Four spin-polarized electrons on Haldane's sphere at 2l = 10 with Coulomb repulsion in graphene's n = 1 level

N = 4 spin-polarized electrons share the 11 orbitals of one Landau level on a sphere, a finite shell with l = 5. That is one flux quantum above the value 2l = 2 N + 1 of the anti-Pfaffian ν = 1/2 state. With n_m the number of pairs of angular momentum 2l − m (m odd), and Haldane's pseudopotentials V_m as coefficients,
H = 0.6002 n₁ + 0.3784 n₃ + 0.3065 n₅ + 0.2761 n₇ + 0.2627 n₉.
These are the rounded values for 1/r (in units of e²/εℓ) in graphene's n = 1 level (equal parts of n = 0 and n = 1), with r the chord in magnetic lengths ℓ and radius √(9/2). There is no neutralizing background. Bound the ground-state energy E.

Bounds are rounded outwards (lower ones down, upper ones up), and the certificate's constant down. Gaps come from the printed numbers, and the shares of the excess are rounded to sum to 100%.

The 5 numbers n_m ≥ 0 sum to 6. Spread evenly over the pair states they give 2.528, the mean energy of all 330 states. The occupations 10000011100 of the L_z orbitals give E ≤ 2.216. An unrestricted determinant (60 ms) gives E ≤ 2.152. The best vector in 24 occupation states (10 ms) gives E ≤ 2.046. Gaps to the best upper bound are given as shares of the 0.482 gained below that mean.

Minimizing ⟨H⟩ over mean n_m, under conditions that every state obeys, bounds E from below. The rank-k density multipole has the square G_k = 4 + 2 Σ R_k(m) n_m ≥ 0, where the 6j symbol in R_k(m) = 11(−1)^m{5 5 10−m; 5 5 k} makes it a polynomial in x = (10 − m)(11 − m)/60 − 1: R₁ = x, R₂ = (60 x² + x − 20)/39.
With G₁ alone, the minimum 2.004 has n₃ = 30/13 and n₅ = 48/13, where R₁ ≈ −0.067, −0.500 and G₁ = 0. Dually, with rounded multipliers, every V_m ≥ 0.3894 + 0.1659 R₁, and Σ R_k n_m ≥ −2, so E ≥ 6·0.3894 − 2·0.1659 ≥ 2.004.
Each row gives the bound, and the multipole that its minimum violates most, both from unrounded n_m.
conditions | E ≥ | gap | worst multipole | time
G_k, k ≤ 1 | 2.004 | 8.7% | all ≥ 0 | <1 ms
Onsager's choice, subtracting the potential's own multipole expansion, gives 1.826 (gap 46%).

A rounded certificate for the full linear program subtracts
0.083 G₁
from H, leaving the constant −0.3320 and pair energies ≥ 0.3894. So E ≥ 6·0.3894 − 0.3320 ≥ 2.004. The best trial state's excess of 0.042 over that sits, by unrounded values, in G₁ (41%), n₇ (30%), n₉ (23%) and n₁ (6%).

For cubic O, O†O + OO† has no three-body part, so it constrains the n_m too. Its positivity for O = a†a†a† (T1: 11 blocks up to 2×2, 20 ms) gives 2.011 (gap 7.3%). Adding O = a†a†a (T2: 15 blocks up to 5×5, 50 ms) gives 2.016 (gap 6.2%). In all, 2.016 ≤ E ≤ 2.046, with the lower bound from the run with T2, whose own certificate isn't printed.

The mean n_m at each optimum, and the structure factor from all the unrounded n_m (uncertified):
m | x | spread evenly | linear program | + T1, T2 | best trial
1 | 0.50 | 2.07 | 0 | 0.00 | 0.02
3 | −0.07 | 1.64 | 2.31 | 2.72 | 3.21
5 | −0.50 | 1.20 | 3.69 | 2.69 | 1.88
7 | −0.80 | 0.76 | 0 | 0.57 | 0.62
9 | −0.97 | 0.33 | 0 | 0.02 | 0.27
G_k/4 for k = 1, …, 10, linear program: 0, 0.15, 1.92, 1.00, 0.65, 1.27, 0.65, 0.03, 0.42, 0.89.
+ T1, T2: 0.00, 0.26, 1.68, 1.14, 0.89, 0.90, 0.58, 0.30, 0.43, 0.81.
Best trial: 0.05, 0.31, 1.41, 1.41, 0.94, 0.69, 0.47, 0.42, 0.59, 0.73.

Adding ⟨H⟩ ≤ 2.046 and extremizing each quantity proves that every ground state has ⟨n₁⟩ ≤ 0.27, 1.98 ≤ ⟨n₃⟩ ≤ 3.72, 3.42 ≤ ⟨G₄⟩ ≤ 7.85 and G₁ ≤ 0.321. As L(L + 1) = 30 G₁, its angular momentum is L ≤ 2, out of a possible 14.